Weighted clusters for the mixed-spin (1/2, 1) Heisenberg model on the two-sublattice simple cubic lattice

Spins 1/2 (A sites) and 1 (B sites) sit on the infinite simple cubic lattice. Its 3D cell has two sites (A, B), and B(0,1,0) is B shifted by (0,1,0) cells. Each cell's six bonds are equivalent, with J = 1: A–B, A–B(0,1,0), A–B(0,0,−1), A–B(−1,1,0), A–B(−1,0,−1), A–B(−1,1,−1).
H = Σ J Sᵢ·Sⱼ counts each bond once, with ħ = 1. Bound the ground-state energy per site, e.

Bounds are rounded outwards (lower ones down, upper ones up), and a tiny safety margin can shift even round values. Gaps and percentages come from the printed numbers.

Let c be the mean of ⟨S·S⟩ over the bonds. Then e = 3c. Adding angular momenta shows 6c ≥ −7/2 on a six-arm star (A, B, B(0,1,0), B(0,0,−1), B(−1,1,0), B(−1,0,−1), B(−1,1,−1)). Multiplying by 0.5 gives e ≥ −1.7500.

Any state bounds e from above. These repeat a unit along the given cell vectors, perhaps with commuting or disjoint gates on top, so that interval arithmetic can evaluate them on the infinite lattice.
optimized unit | repeated by | e ≤
two unentangled spins | (1,0,0) (0,1,0) (0,0,1) | −1.5 + 10⁻⁶
two spins with 6 commuting gates exp(−iθSᶻSᶻ), one a bond, in local axes | (1,0,0) (0,1,0) (0,0,1) | −1.6756
one 12-site cluster | (1,1,1) (1,−1,−1) (1,−2,1) | −1.6053
two 12-site clusters joined by one 4-site, six 3-site and one 2-site gate | (2,−1,1) (1,1,−1) (0,2,2) | −1.6498

For Anderson's cluster bound, spread one cell's total coupling, 6 for c, over the matching terms in a cluster, to make an operator W. Averaged over its symmetry copies, ⟨W⟩ = 2e in the ground state, so e ≥ λ/2 for its lowest eigenvalue λ. The weights can be tuned, and other terms added with weights that cancel over equivalent places, since neither changes that average. These are six of 39 clusters tried with tuned weights, each the best trade-off of bound and simplicity in its size range, except IV, picked as a weaker contrast:
I, A with two of its six neighbours: A, B(−1,1,−1), B
II, A with four of its six neighbours: A, B(0,1,0), B(0,0,−1), B(−1,1,0), B(−1,0,−1)
III, A with its six neighbours: A, B, B(0,1,0), B(0,0,−1), B(−1,1,0), B(−1,0,−1), B(−1,1,−1)
IV, B with its six neighbours: B, A, A(0,−1,0), A(0,0,1), A(1,−1,0), A(1,0,1), A(1,−1,1)
V, A with its six neighbours and one further site: A, B(−1,1,−1), B, A(−1,1,−1), B(0,1,0), B(0,0,−1), B(−1,1,0), B(−1,0,−1)
VI, a bond with six of its ten neighbours and two further sites: A, B, A(1,−1,1), B(−1,1,−1), B(1,−1,1), A(2,−2,2), B(0,1,0), B(0,0,−1), B(−1,1,0), B(−1,0,−1)

The table has certified lower bounds on e, with the number of free weights in brackets. The gap is from a row's best bound to the best trial state's energy, relative to that energy's magnitude, 1.6756.
cluster | sites | bonds | equal weights | tuned weights | added pair terms | added four-site terms | gap | seconds
I | 3 | 2 | −2.2501 | none free | none free | not run | 34% | <0.1
II | 5 | 4 | −1.8751 | none free | none free | none free | 12% | <0.1
III | 7 | 6 | −1.7501 | none free | none free | none free | 4.4% | <0.1
IV | 7 | 6 | −2.0001 | none free | none free | none free | 19% | 0.2
V | 8 | 7 | −1.8808 | −1.7501 (3) | −1.7501 (9) | −1.7501 (25) | 4.4% | 0.5
VI | 10 | 9 | −1.9604 | −1.7500 (5) | −1.7427 (16) | not run | 4.0% | 3
On VI, tuned weights close 74% of the gap from −1.9604 and added pair terms 2.6%. The 5 sites of II beat the 7 of IV by 0.125.

Number the sites of III from 1 to 7. Equal weights put 1 for c on 1–2, 1–3, 1–4, 1–5, 1–6, 1–7. For total Sᶻ = 7/2, 9/2, 11/2, 13/2, W's lowest levels are −3.5000, −3.5000, −3.5000, 3.0000, and no other sector goes below the least of them. Interval Cholesky factorization proves W ≥ −3.5001, so e ≥ −1.7501.

The best lower bound is the table's entry for VI with added pair terms, whose certificate isn't printed. So −1.7427 ≤ e ≤ −1.6756, which is 0.1756 to 0.2427 below the unentangled state's −1.5. Quantum Monte Carlo on 1024 sites at temperature 1/20 gives an uncertified −1.6933 ± 0.0005, 74% of the way from the lower bound to the upper.